The Hartree–Fock weight in nitrite, from energy moments

Nitrite, NO₂⁻, lies in the yz plane, with z pointing from N along the bisector of its two equal bonds. It has N–O = 1.26 Å and ∠ONO = 116°. Ĥ is the Coulomb Hamiltonian of 16 electrons (8 more are frozen) in 11 orbitals: 2b₂² 4a₁² 5a₁² 3b₂² 1b₁² 4b₂² 1a₂² 6a₁² of Hartree–Fock (RHF) in aug-cc-pVDZ, and the 3 virtual combinations closest to the STO-3G space. Its rounded integrals define a finite-basis problem, not the continuum one. Energies are in mEh, with totals counted from E(RHF) = −204.120 Eh. The Fock levels are 2b₂ −1082 (76% on O), 4a₁ −623 (67% on O), 5a₁ −435 (56% on O), 3b₂ −430 (78% on O), 1b₁ −388 (58% on O), 4b₂ −213 (100% on O), 1a₂ −189 (100% on O), 6a₁ −161 (66% on O), 2b₁ 433 (58% on N), 7a₁ 905 (52% on O) and 5b₂ 955 (54% on N). Percentages are uncertified weights of orbitals on sets of like atoms and, below, of vectors in excitations i → a of the RHF determinant (only the largest are listed).

ψ is the lowest of 2351 ¹A₁ states (in C₂v), with energy E₀. Bound w = |⟨Φ|ψ⟩|², for the RHF determinant Φ, from its Lanczos coefficients a_k (diagonal) and b_k, which encode its energy moments, and a sharp floor under the second level. Bounds are rounded outwards. Widths are taken from the printed bounds; other table entries, intermediate steps and diagnostics use unrounded values.

As exceptions, (V/D)², the share of the variance and the share of the slack come from the printed numbers.

The second ¹A₁ level (85% 6a₁² → 2b₁²), rounded down, is β = 265. A verified Cholesky factorization of Ĥ − β plus a rank-one term proves that only ψ lies below it (this step needs the whole matrix, and is not timed below). So w is Φ's whole weight below 265. These are the heaviest excitations in ψ, each with the norm V and mean energy D of its part of ĤΦ, and the first-order weight (V/D)² (all uncertified):
excitation | coupling V | energy D | (V/D)² | weight in ψ
1a₂² → 2b₁² | 116 | 771 | 0.023 | 0.015
1b₁² → 2b₁² | 125 | 942 | 0.018 | 0.0069
1b₁ → 2b₁ | 0 | – | 0 | 0.0067
3b₂ 1b₁ → 2b₁ 5b₂ | 168 | 1692 | 0.0099 | 0.0066
1a₂ 6a₁ → 2b₁ 5b₂ | 112 | 1219 | 0.0084 | 0.0063

Their V² make up 31% of the variance, b₁² = 475.39². With a₁ = 0, Cantelli's inequality gives w ≥ 265²/(265² + 475.39²) ≈ 0.237. Next, a₂ = 2081.30, so the Ritz values are 1040.65 ∓ √(1040.65² + 475.39²) = −103.44 and 2184.74. As E₀ is below the first, averaging (Ĥ − 2184.74)² in Φ gives w ≤ (475.39² + 2184.74²)/2288.18² ≈ 0.955 (Gauss). For the other side, the pivots of the Lanczos matrix minus β start from d₁ = −265, with d₂ = 2081.30 − 265 + 475.39²/265 = 2669.1. Closing the chain with a* = β + b₂²/d₂ = 265 + 942.01²/2669.1 = 597.5 makes β an eigenvalue, with the levels −195.3, 265 and 2609.1 (Gauss–Radau) and the lowest eigenvector (1, −0.4108, 0.4881). No spectrum with these moments has less weight below β (Chebyshev–Markov–Stieltjes), so w ≥ 1/(1 + 0.4108² + 0.4881²) ≈ 0.710.

Repeating this for 10 steps (36 ms to find a_k and b_k), the lowest levels also enclose E₀ (Lehmann, Ritz). The last column uses the uncertified w = 0.91365:
k | a_k | b_k | d_k | a* | E₀ ≥ | E₀ ≤ | w ≥ | w ≤ | width/(1 − w)
1 | 0 | 475 | −265 | −588 | −852.9 | 0 | 0.237 | 1 | 8.8
2 | 2081 | 942 | 2669 | 597 | −195.3 | −103.4 | 0.710 | 0.955 | 2.8
3 | 3173 | 1718 | 2576 | 1411 | −141.7 | −117.1 | 0.849 | 0.939 | 1.0
4 | 4168 | 2398 | 2757 | 2350 | −131.2 | −121.3 | 0.887 | 0.931 | 0.51
5 | 5268 | 2718 | 2917 | 2798 | −127.9 | −123.3 | 0.902 | 0.925 | 0.27
6 | 5386 | 2447 | 2588 | 2579 | −126.6 | −124.5 | 0.908 | 0.921 | 0.15
7 | 4868 | 2563 | 2289 | 3134 | −126.09 | −125.12 | 0.9109 | 0.9176 | 0.078
8 | 5453 | 2473 | 2319 | 2902 | −125.90 | −125.46 | 0.9121 | 0.9156 | 0.041
9 | 5229 | 2272 | 2328 | 2482 | −125.81 | −125.61 | 0.9128 | 0.9145 | 0.020
10 | 4782 | 2157 | 2300 | 2288 | −125.763 | −125.683 | 0.91320 | 0.91398 | 0.0090

At k = 3, 72% of the slack is in the lower bound, whose spectrum puts 0.11 at 265. The true second level has 0.00018, and the heaviest excited levels have 0.019 at 318 (59% 1b₁ → 2b₁), 0.0052 at 928 (24% 1a₂ 6a₁ → 2b₁ 5b₂) and 0.0022 at 1446 (26% 4a₁ 1b₁ → 2b₁ 7a₁), uncertified. Lowering β to 70 or −48 would leave w ≥ 0.679 or 0.245. Knowing E₀ = −125.72 would give Eckart's w ≥ 265/390.72 ≈ 0.678, and Gordon's w ≤ 1/(1 + (125.72/475.39)²) ≈ 0.935, and then [0.883, 0.924] at k = 2, [0.905, 0.919] at k = 3 and [0.9103, 0.9161] at k = 4.

Varying ∠ONO, with new orbitals each time:
∠ONO | b₁ | a₂ | b₂ | β | w ≥ (Cantelli) | w at k = 2 | w later | heaviest excitation
90° | 464 | 1982 | 881 | 223 | 0.187 | [0.680, 0.953] | [0.9070, 0.9113] at k = 8 | 1.9% 1a₂² → 2b₁²
116° | 475 | 2081 | 942 | 265 | 0.237 | [0.710, 0.955] | [0.9121, 0.9156] at k = 8 | 1.5% 1a₂² → 2b₁²
120° | 477 | 2091 | 951 | 251 | 0.217 | [0.695, 0.955] | [0.9115, 0.9154] at k = 8 | 1.4% 1a₂² → 2b₁²
140° | 479 | 2119 | 986 | 164 | 0.104 | [0.569, 0.956] | [0.9058, 0.9102] at k = 9 | 1.2% 1a₂² → 2b₁²
160° | 470 | 2115 | 998 | 54 | 0.013 | [0.313, 0.957] | [0.8953, 0.8992] at k = 12 | 1.0% 1a₂² → 2b₁²